Valence bonds for a Heisenberg magnet on a graph of six sites and seven bonds

Site i has spin sᵢ and spin vector Sᵢ (ħ = 1). Enclose the lowest level E₀ of total spin 0, for
  (a) H = 2S₁·S₂ + 2S₂·S₃ + 3S₂·S₄ + 3S₂·S₅ + 3S₂·S₆ + S₄·S₆ + S₅·S₆, with all spins 1/2
  (b) H = 2S₁·S₂ + 2S₂·S₃ + S₂·S₄ + 2S₂·S₅ + S₂·S₆ + 2S₄·S₆ + S₅·S₆, with all spins 1/2
  (c) H = 3S₁·S₂ + 3S₂·S₃ + 3S₂·S₄ + 3S₂·S₅ + 3S₂·S₆ + 4S₄·S₆ + 4S₅·S₆, with all spins 1/2
  (d) H = S₁·S₂ + S₂·S₃ + S₂·S₄ + S₂·S₅ + S₂·S₆ + S₄·S₆ + S₅·S₆, with all spins 1/2

Bounds, including those on percentages, are rounded outwards (lower ones down, upper ones up). Percentages come from the rounded numbers as printed.

(a) Let (i j) be the singlet ↑ᵢ↓ⱼ − ↓ᵢ↑ⱼ. A basis is a = (1 2)(3 4)(5 6), b = (1 6)(2 3)(4 5), c = (1 2)(3 6)(4 5), d = (1 4)(2 3)(5 6), e = (1 6)(2 5)(3 4). The operator Tᵢⱼ = ½ − 2Sᵢ·Sⱼ is 1 minus the swap, and crossed bonds reduce by (1 3)(2 4) = (1 2)(3 4) + (1 4)(2 3). It turns a, b, c, d, e into
  T₁₂: 2a, −c, 2c, −a, −a
  T₂₃: −d, 2b, −b, 2d, −b
  T₂₄: a + d, b + e, −a − b − d − e, a + d, b + e
  T₂₅: −e, −e, a + b + c + d + e, a + b + c + d + e, 2e
  T₂₆: a + e, b + c, b + c, −a − b − c − e, a + e
  T₄₆: a + c, b + d, a + c, b + d, −a − b − c − d
  T₅₆: 2a, −d, −a, 2d, −a
Here H = 15/4 + K/2 with K = −2T₁₂ − 2T₂₃ − 3T₂₄ − 3T₂₅ − 3T₂₆ − T₄₆ − T₅₆, and
  Ka = −13a − c − d
  Kb = −11b − c
  Kc = −b − 11c
  Kd = −a − b − 13d
  Ke = a + c + d − 12e

The characteristic polynomial is x⁵ + 60x⁴ + 1436x³ + 17136x² + 101952x + 241920 = (x + 10)(x + 12)³(x + 14). The lowest root is −14. Hence E₀ = −13/4 = −3.25. The best single pairing, (1 3)(2 5)(4 6), has −3, so resonance supplies about 7.7% of E₀. An eigenvector is 2a + b + c + 2d.

(b) Here H = 11/4 + K/2 with K = −2T₁₂ − 2T₂₃ − T₂₄ − 2T₂₅ − T₂₆ − 2T₄₆ − T₅₆, and
  Ka = −10a − 2c + d + e
  Kb = −8b + c − d + e
  Kc = −2a − 9c − d − e
  Kd = −3b − c − 11d − e
  Ke = 4a + 3b + 2c + 2d − 6e

The characteristic polynomial is x⁵ + 44x⁴ + 756x³ + 6324x² + 25700x + 40552 = (x² + 18x + 74)(x³ + 26x² + 214x + 548). At x = −11.81 − u, x³ + 26x² + 214x + 548 is −(u³ + 9.43u² + 18.3083u + 0.174…), which has no zero for u ≥ 0, and at x = −11.8 it has the other sign, 0.008. The factor x² + 18x + 74 first vanishes at −9 − √7 ≈ −11.65. So the lowest root lies between −11.81 and −11.8. Hence −3.155 ≤ E₀ ≤ −3.15. The best single pairing, (1 5)(2 3)(4 6), has −3, so resonance supplies between 4.7% and 5.0% of E₀.

(c) Here H = 23/4 + K/2 with K = −3T₁₂ − 3T₂₃ − 3T₂₄ − 3T₂₅ − 3T₂₆ − 4T₄₆ − 4T₅₆, and
  Ka = −24a − 4c
  Kb = −16b
  Kc = −16c
  Kd = −4b − 24d
  Ke = 8a + 4b + 4c + 4d − 12e

The characteristic polynomial is x⁵ + 92x⁴ + 3328x³ + 59136x² + 516096x + 1769472 = (x + 12)(x + 16)²(x + 24)². The lowest root is −24. Hence E₀ = −25/4 = −6.25. The best single pairing, (1 3)(2 5)(4 6), has −21/4, so resonance supplies about 16% of E₀. An eigenvector is 2a + c.

(d) Here H = 7/4 + K/2 with K = −T₁₂ − T₂₃ − T₂₄ − T₂₅ − T₂₆ − T₄₆ − T₅₆, and
  Ka = −7a − c
  Kb = −5b
  Kc = −5c
  Kd = −b − 7d
  Ke = 2a + b + c + d − 4e

The characteristic polynomial is x⁵ + 28x⁴ + 310x³ + 1696x² + 4585x + 4900 = (x + 4)(x + 5)²(x + 7)². The lowest root is −7. Hence E₀ = −7/4 = −1.75. The best single pairing, (1 3)(2 4)(5 6), has −3/2, so resonance supplies about 14% of E₀. An eigenvector is 2a + c.